Inner projections for two charged anyons with statistics parameter 1/3 in a trap

Two anyons in a plane gain the phase exp(iπα), α = 1/3, on exchange, and their wavefunction vanishes at contact. They have H = ½(p₁² + p₂² + r₁² + r₂²) + V in oscillator units, with V = 1/r at distance r. E is the lowest level with relative angular momentum α and an unexcited centre of mass.

Bounds are rounded outwards (lower ones down, upper ones up). Gaps come from the printed numbers.

Write the state as f(r) times the free r^(1/3) exp(−r²/4). On f, H = 7/3 + K + V, and means ⟨…⟩ have the weight r^(5/3) exp(−r²/2). Here Krᵏ = k rᵏ − k(k + 2/3) rᵏ⁻², so Kr = −(5/3)/r + r and Kr² = −16/3 + 2r². Its levels are 0, 2, 4, … ⟨Krᵏ⟩ = 0 and ⟨r⟩ = μ = √2 Γ(11/6)/Γ(4/3) ≈ 1.489719 give ⟨r⁻¹⟩ = (3/5)μ, ⟨r²⟩ = 8/3, ⟨r³⟩ = (11/3)μ, ⟨r⁴⟩ = 112/9 and ⟨r⁵⟩ = (187/9)μ.

Schwarz's inequality gives V ≥ |g⟩⟨g|/⟨g²/V⟩ for any g. Choosing g = (K − ε)f makes this weaker repulsion solvable: it lifts as many of K's levels above ε as the quadratic form G = ⟨fg⟩ + ⟨g²/V⟩ has negative directions. Try f = 1 + (3/5)r, with Kf = −1/r + (3/5)r and 1/V = r:
⟨f²⟩ = ⟨1 + (6/5)r + (9/25)r²⟩ = 1 + (6/5)μ + 24/25 = 49/25 + (6/5)μ
⟨f Kf⟩ = ⟨−1/r − 3/5 + (3/5)r + (9/25)r²⟩ = −(3/5)μ − 3/5 + (3/5)μ + 24/25 = 9/25
⟨rf²⟩ = ⟨r + (6/5)r² + (9/25)r³⟩ = μ + 16/5 + (33/25)μ = 16/5 + (58/25)μ
⟨rf Kf⟩ = ⟨−1 − (3/5)r + (3/5)r² + (9/25)r³⟩ = −1 − (3/5)μ + 8/5 + (33/25)μ = 3/5 + (18/25)μ
⟨r(Kf)²⟩ = ⟨1/r − (6/5)r + (9/25)r³⟩ = (3/5)μ − (6/5)μ + (33/25)μ = (18/25)μ.
So G ≈ 1.4326 − 7.0929ε + 6.6561ε², negative from 0.271 to 0.795. Hence E − 7/3 ≥ 0.794. This f has the exact cusp, so (K + V)f = 3/5 + (3/5)r, with mean 0.79787 and variance 0.00183. Temple's bound with the free level 2 is 0.796.

At ε = 0.796, one level must be lifted:
f = 1 + 0.57r − 0.017r²
g ≈ −0.95/r − 0.705333 + 0.11628r − 0.020468r² (used unrounded)
⟨fg⟩ ≈ ⟨−0.95/r − 1.24683 − 0.26961r + 0.0578023r² − 0.0136435r³ + 0.000347956r⁴⟩ ≈ −2.4137
⟨g²/V⟩ ≈ ⟨0.9025/r + 1.34013 + 0.276563r − 0.125143r² + 0.0423946r³ − 0.00476004r⁴ + 0.000418939r⁵⟩ ≈ 2.4104.
G ≈ −0.0033 < 0, so E − 7/3 ≥ 0.796. Bazley's projection on 1, 2, 4, 8 and 16 of K's eigenfunctions gives 0.671, 0.737, 0.767, 0.781 and 0.7888.

Building f from the first n of 1, r, r², …, with Rayleigh–Ritz in the same, encloses E − 7/3. Gaps are relative to V's shift of this level, about 0.797.
n | lower | upper | gap | time
2 | 0.79621 | 0.79717 | 0.12% | 8 ms
3 | 0.796971 | 0.797012 | 0.0051% | 10 ms
4 | 0.7970045 | 0.7970071 | 0.00033% | 10 ms
6 | 0.797006870 | 0.797006887 | 2.1×10⁻⁶% | 20 ms
So 3.130340203 ≤ E ≤ 3.130340221.